A sum of squares for a compass model on an infinite decorated chain of four sites per cell

Each site has a spin ½ with Pauli matrices X, Y, Z, and a string is a product of these. H is the sum of h over all shifts of the site numbers by multiples of 4. Enclose the ground-state energy per cell, e₀, for
  (a) h = −Z₁Z₃ − 2Z₂Z₃ − Y₃Y₄ − X₃X₅ − X₃X₆
  (b) h = −X₁X₃ − X₂X₃ − Z₃Z₄ − Y₃Y₅ − Z₃Z₆
  (c) h = −X₁X₃ − Z₂Z₃ + 3X₃X₄ − Y₃Y₅ − Z₃Z₆

Bounds are rounded outwards (lower ones down, upper ones up). Unless stated otherwise, percentages come from the rounded numbers as printed.

(a) Giving each term its own lowest eigenvalue, e₀ ≥ −6. The aim is to write the energy as a constant plus squares A†A, whose means cannot be negative. H is unchanged by shifts. Average the ground state over them, and write ≃ between operators that then have equal means. In A†A, two strings with real coefficients leave a cross term only if they commute, and a relative factor i reverses that. Take
  A₁ = 10 − 3Z₁Z₃ − 5Z₂Z₃ − 3Y₃Y₄ − 2X₃X₅ − 3X₃X₆
    A₁² = 156 − 60Z₁Z₃ − 100Z₂Z₃ − 60Y₃Y₄ − 40X₃X₅ − 60X₃X₆ + 30Z₁Z₂ + 12X₅X₆ ≃ 156 − 60Z₁Z₃ − 100Z₂Z₃ − 60Y₃Y₄ − 40X₃X₅ − 60X₃X₆ + 30Z₁Z₂ + 12X₁X₂
  A₂ = 4 − 3Z₂Z₃ − 2X₁X₂
    A₂² = 29 − 24Z₂Z₃ − 16X₁X₂
  A₃ = 4 − 2X₃X₅ − 3Z₅Z₆
    A₃² = 29 − 16X₃X₅ − 24Z₅Z₆ ≃ 29 − 16X₃X₅ − 24Z₁Z₂
Let W = 4A₁² + 3A₂² + 5A₃², and compare it with the energy term by term:
operator | coefficient in W | in 240h
Z₁Z₃ | 4·(−60) = −240 | −240
Z₂Z₃ | 4·(−100) + 3·(−24) = −472 | −480
Y₃Y₄ | 4·(−60) = −240 | −240
X₃X₅ | 4·(−40) + 5·(−16) = −240 | −240
X₃X₆ | 4·(−60) = −240 | −240
Z₁Z₂ | 4·30 + 5·(−24) = 0 | 0
X₁X₂ | 4·12 + 3·(−16) = 0 | 0
1 | 4·156 + 3·29 + 5·29 = 856 | 0
So 240h ≃ W − 856 − 8Z₂Z₃. As ⟨W⟩ ≥ 0 and no string's mean exceeds 1 in size, e₀ ≥ (−856 − 8)/240 = −18/5 = −3.6.

For an upper bound, take these blocks side by side (unnormalized, with Z = 1 on ↑), repeated every four sites:
  7|↑↑↑⟩ + i|↑↓↑⟩ + |↑↓↓⟩ on sites 2, 3 and 5, with ⟨X₂⟩ = ⟨X₃⟩ = 0, ⟨Y₃⟩ = ⟨X₃X₅⟩ = 14/51, ⟨Z₃⟩ = ⟨Z₂Z₃⟩ = 47/51, ⟨Z₅⟩ = 49/51
  |↑⟩ + i|↓⟩ on site 4, with ⟨Y₄⟩ = 1
A term's mean is the product of its parts' means in the blocks. This gives ⟨h⟩ = −(49/51)·(47/51) − 2·(47/51) − 14/51 − 14/51 = −8525/2601 ≤ −3.2775.

Hence −3.6 ≤ e₀ ≤ −3.2775, a gap of 9.8% of the trial energy's depth below the spectrum's mean (at 0). A ring of 12 sites gives −3.486 (uncertified). Of the unrounded lower bound's slack in that ring, in shares rounded to add up, the squares in turn hold 44%, 23%, 28%, and the leftover terms 5%.

(b) Term by term, e₀ ≥ −5. Average as before. Take
  A₁ = 3 − 2X₅X₆ − 2Z₄Z₆
    A₁² = 17 − 12X₅X₆ − 12Z₄Z₆ ≃ 17 − 12X₁X₂ − 12Z₄Z₆
  A₂ = 3 − X₁X₃ − X₂X₃ − Z₃Z₄ − Y₃Y₅ − Z₃Z₆
    A₂² = 14 − 6X₁X₃ − 6X₂X₃ − 6Z₃Z₄ − 6Y₃Y₅ − 6Z₃Z₆ + 2X₁X₂ + 2Z₄Z₆
Let W = A₁² + 6A₂²:
operator | in W | in 36h
X₁X₃ | 6·(−6) = −36 | −36
X₂X₃ | 6·(−6) = −36 | −36
Z₃Z₄ | 6·(−6) = −36 | −36
Y₃Y₅ | 6·(−6) = −36 | −36
Z₃Z₆ | 6·(−6) = −36 | −36
X₁X₂ | −12 + 6·2 = 0 | 0
Z₄Z₆ | −12 + 6·2 = 0 | 0
1 | 17 + 6·14 = 101 | 0
So 36h ≃ W − 101. As ⟨W⟩ ≥ 0, e₀ ≥ −101/36 ≥ −2.8056.

For an upper bound, take these blocks side by side, repeated every four sites:
  |↑↑↑⟩ − 2|↑↑↓⟩ − 2|↑↓↑⟩ + 2|↑↓↓⟩ − |↓↑↑⟩ + 3|↓↑↓⟩ + 7|↓↓↑⟩ − 6|↓↓↓⟩ on sites 2, 3 and 5, with ⟨Z₂⟩ = −41/54, ⟨X₃⟩ = −31/54, ⟨Z₃⟩ = −13/18, ⟨X₅⟩ = −17/18, ⟨X₂X₃⟩ = 1/2, ⟨Y₃Y₅⟩ = 17/54
  |↓⟩ on site 4, with ⟨Z₄⟩ = −1
This gives ⟨h⟩ = −(−17/18)·(−31/54) − 1/2 − (−13/18)·(−1) − 17/54 − (−13/18)·(−41/54) = −1277/486 ≤ −2.6275.

Hence −2.8056 ≤ e₀ ≤ −2.6275, a gap of 6.8% of the trial energy's depth below the spectrum's mean (at 0). A ring of 12 sites gives −2.687. The squares hold 31%, 69%.

(c) Term by term, e₀ ≥ −7. Average as before. Take
  A₁ = 2X₁ − 9X₃ − 6X₄ − 2iZ₂Y₃ + 2iZ₃Y₅ − 2iY₃Z₆
    A₁†A₁ = 133 − 36X₁X₃ − 24X₁X₄ + 108X₃X₄ − 36Z₂Z₃ − 36Y₃Y₅ − 36Z₃Z₆ + 8Z₂Z₆
Let W = A₁†A₁:
operator | in W | in 36h
X₁X₃ | −36 | −36
Z₂Z₃ | −36 | −36
X₃X₄ | 108 | 108
Y₃Y₅ | −36 | −36
Z₃Z₆ | −36 | −36
X₁X₄ | −24 | 0
Z₂Z₆ | 8 | 0
1 | 133 | 0
So 36h ≃ W − 133 + 24X₁X₄ − 8Z₂Z₆. Thus e₀ ≥ (−133 − 24 − 8)/36 = −55/12 ≥ −4.5834.

For an upper bound, take these blocks side by side, repeated every four sites:
  |↑⟩ on site 2, with ⟨Z₂⟩ = 1
  4|↑↑↑⟩ + 4|↑↑↓⟩ − 4|↑↓↑⟩ − 4|↑↓↓⟩ + 3|↓↑↑⟩ + 2|↓↑↓⟩ − 3|↓↓↑⟩ − 2|↓↓↓⟩ on sites 3, 4 and 5, with ⟨X₃⟩ = 8/9, ⟨Z₃⟩ = 19/45, ⟨X₅⟩ = 44/45, ⟨X₃X₄⟩ = −8/9, ⟨Y₃Y₅⟩ = 8/45
This gives ⟨h⟩ = −(44/45)·(8/9) − 19/45 + 3·(−8/9) − 8/45 − 19/45 = −1846/405 ≤ −4.5580.

Hence −4.5834 ≤ e₀ ≤ −4.5580, a gap of 0.56% of the trial energy's depth below the spectrum's mean (at 0). A ring of 12 sites gives −4.565.